Ground state of 3 logarithmic charges on the real line beside 1 fixed charge

3 classical unit charges move on the real line, with the pair energy −ln|x − x′|. Each also has the energy U(x) = x²/2 − (3/2)x − 3 ln|x|, from a displaced harmonic trap and a charge 3 fixed at 0. Find the lowest energy E₀, and how many charges lie on each side of 0.

Bounds, including the cost of any other n, are rounded outwards (lower ones down, upper ones up). Gaps come from the printed bounds.

With the order fixed, and the number n of charges left of 0, every term is convex, so the energy lies above its tangent plane and a stationary point is that sector's minimum. Following Stieltjes, let y = Π(x − x_i). The force on x_i from the other mobile charges is y″/(2y′), and must equal U′ = x − 3/2 − 3/x. So xy″ + (−2x² + 3x + 6)y′ vanishes at all 3 zeros of y, and is a multiple of y. The leading power fixes the factor as −6x + λ, with λ still free.

Moving −6xy to the left leaves a tridiagonal eigenvalue problem for λ:
1 ↦ 6x
x ↦ 4x² + 3x + 6
x² ↦ 2x³ + 6x² + 14x
x³ ↦ 9x³ + 24x²
The leading minors of λ minus this matrix, by the three-term recursion, are
λ
λ² − 3λ − 36
λ³ − 9λ² − 74λ + 216
λ⁴ − 18λ³ − 41λ² + 1026λ − 216

The last has 4 real roots. Each gives a y with a different n, as isolating its zeros in interval arithmetic shows, so every sector is covered. Σx and E use the unrounded zeros.
λ | Σx | zeros | n | E, at least
−7.317 | 8.159 | 1.721, 2.693, 3.745 | 0 | −9.408261
0.212 | 4.394 | −1.3, 2.259, 3.435 | 1 | −7.2154
8.234 | 0.383 | −1.704, −0.892, 2.979 | 2 | −1.5077
16.87 | −3.935 | −2.022, −1.256, −0.658 | 3 | 7.8834
Each sector attains its E, so −9.408261 ≤ E₀ ≤ −9.408260, with n = 0. Any other n costs at least 2.1 more. For n = 0, y ≈ x³ − 8.159x² + 21.16x − 17.35.

Cluster bounds, for comparison. Averaging over all subsets of m charges, E is 6/(m(m − 1)) times the mean energy of a subset in the weaker field tU, with t = (m − 1)/2. The same equation gives a subset's minimum. The last column is the gap per pair, relative to the unit coupling.
m | t | best positions | minimum | factor | lower bound | gap
2 | 1/2 | 1.887, 3.549 | −3.39846 | 3 | −10.196 | 26%